The monomer–dimer gas on a three-dimensional net with coordination 4 and 8

The infinite net has sites A and B in each cell (r₁,r₂,r₃). The bonds are A–B, A–B(0,−1,0), A–B(0,0,−1), A–B(0,−1,−1), B–B(1,0,0), B–B(0,1,0) and their translates, where a bare letter means cell 0. Dimers cover bonds, no two sharing a site, with activity z = 1. Bound the pressure p = lim (ln Z)/N per site.

Bounds are rounded outwards (lower ones down, upper ones up), and the gaps between them come from the printed numbers.

By Heilmann–Lieb the matching polynomial's roots are real, with squares x ≤ 4(8 − 1) = 28. So p is the mean of g(x) = ½ ln(1 + x), whose derivatives alternate in sign. By Godsil, ⟨xᵏ⟩ counts closed walks of length 2k on the tree of self-avoiding paths.

From A, the paths of 1, 2, … steps number 4, 28, 144, 736, 3792, and the closed walks of 2, 4, … steps 4, 4² + 4×7 = 44, 4³ + 2×4×28 + 4×7² + 144 = 628, then 10068 and 172348.
From B, the paths of 1, 2, … steps number 8, 40, 208, 1072, 5444, and the closed walks of 2, 4, … steps 8, 8² + 4×3 + 4×7 = 104, 8³ + 2×8×40 + 4×3² + 4×7² + 208 = 1592, then 26488 and 463704.
With two rings of 3 bonds per cell, the mean first departs from that on the tree of all non-reversing paths at k = 3: 1116 − 6×2/2 = 1110.

For k = 0, 1, …, the moments mₖ = ⟨xᵏ⟩ begin 1, 6, 74, 1110, 18278, 318026, 5739134, 106295748. The means of (28 − x)xᵏ begin 22, 94, 962, 12802, 193758, 3165594.

A Gauss, Radau or Lobatto rule replaces the spectrum by a few weighted nodes with the same moments up to order K, fixing none, one or both ends of x's range as nodes. The others are the roots of a polynomial that is orthogonal under the weight which vanishes at those ends. The rule integrates a Hermite interpolant of g, whose remainder has one sign, so rules with a node at 0 give lower bounds and the others upper bounds.
K = 1: Lobatto gives (11/14) g(0) + (3/14) g(28), so p ≥ 0.360.
   Gauss gives g(6), so p ≤ 0.973.
K = 2: Radau gives (19/37) g(0) + (18/37) g(37/3), so p ≥ 0.630.
   Radau gives (242/261) g(47/11) + (19/261) g(28) ≈ 0.771 + 0.123, so p ≤ 0.894.
K = 3: Lobatto gives 0.4577 g(0) + 0.5170 g(481/47) + (148/5845) g(28) ≈ 0 + 0.6253 + 0.0426, so p ≥ 0.667.
   Gauss, from the roots of 19x² − 333x + 592, gives 0.7045 g(2.008) + 0.29548 g(15.519) ≈ 0.3879 + 0.4143, so p ≤ 0.803.
K = 4: Radau, from the roots of 4x² − 93x + 407, gives (145/407) g(0) + 0.45022 g((93 − √2137)/8) + 0.1935 g((93 + √2137)/8) ≈ 0 + 0.4331 + 0.2818, so p ≥ 0.714.
   Radau, from the roots of 1541x² − 23902x + 34743, gives 0.65390 g(1.623) + 0.33675 g(13.89) + 0.0093527 g(28) ≈ 0.315 + 0.455 + 0.016, so p ≤ 0.786.
K = 5: Lobatto, from the roots of 34743x² − 737216x + 2812999, gives 0.3302 g(0) + 0.4368 g(4.988) + 0.2296 g(16.23) + 0.003373 g(28) ≈ 0 + 0.3909 + 0.3268 + 0.0057, so p ≥ 0.723.
   Gauss, from the roots of 1073x³ − 30652x² + 209161x − 177748, gives 0.5389 g(0.9879) + 0.3245 g(9.050) + 0.1366 g(18.53) ≈ 0.1851 + 0.3744 + 0.2030, so p ≤ 0.763.
K = 6: Radau, from the roots of 222185x³ − 7578192x² + 71934154x − 162071951, gives 0.2754 g(0) + 0.3806 g(3.274) + 0.2434 g(11.56) + 0.1006 g(19.27) ≈ 0 + 0.276 + 0.308 + 0.151, so p ≥ 0.735.
   Radau, from the roots of 6502610x³ − 172939131x² + 1068735572x − 788186953, gives 0.509038 g(0.85091) + 0.324876 g(8.0509) + 0.164856 g(17.694) + 0.00122951 g(28) ≈ 0.157 + 0.358 + 0.241 + 0.002, so p ≤ 0.758.

Gaps are relative to the last row's midpoint, p ≈ 0.745, and K = 9 is skipped.
K | p ≥ | p ≤ | gap/p
6 | 0.735 | 0.758 | 3.1%
7 | 0.738 | 0.751 | 1.7%
8 | 0.7421 | 0.7496 | 1.0%
10 | 0.7441 | 0.7468 | 0.36%
These rules and 10 exact moments took 1 s. The Mayer series begins 3 − 37/2 + 185 − 9139/4 ≈ −2115, with growing terms. At K = 8, knowing only x ≤ 56 gives p ≤ 0.7504, and having no ceiling p ≤ 0.7510, which multiply the gap by 1.1 and 1.2.

The covered share of the sites is ρ = ⟨zx/(1 + zx)⟩. Its derivatives in x alternate too, and the rules without the top node are Padé approximants. These are the first few.
ρ ≤ 6z/(1 + 6z) ≤ 0.8572
ρ ≥ 18z/(3 + 37z) = 0.4500
ρ ≤ (114z + 592z²)/(19 + 333z + 592z²) ≤ 0.7479
ρ ≥ (24z + 262z²)/(4 + 93z + 407z²) ≥ 0.5674
ρ ≤ (6438z + 104510z² + 177748z³)/(1073 + 30652z + 209161z² + 177748z³) ≤ 0.6897
K = 10 gives 0.636 ≤ ρ ≤ 0.650. The Bethe approximation, which ignores rings, gives p ≈ 0.7462, and that is not excluded by the bounds.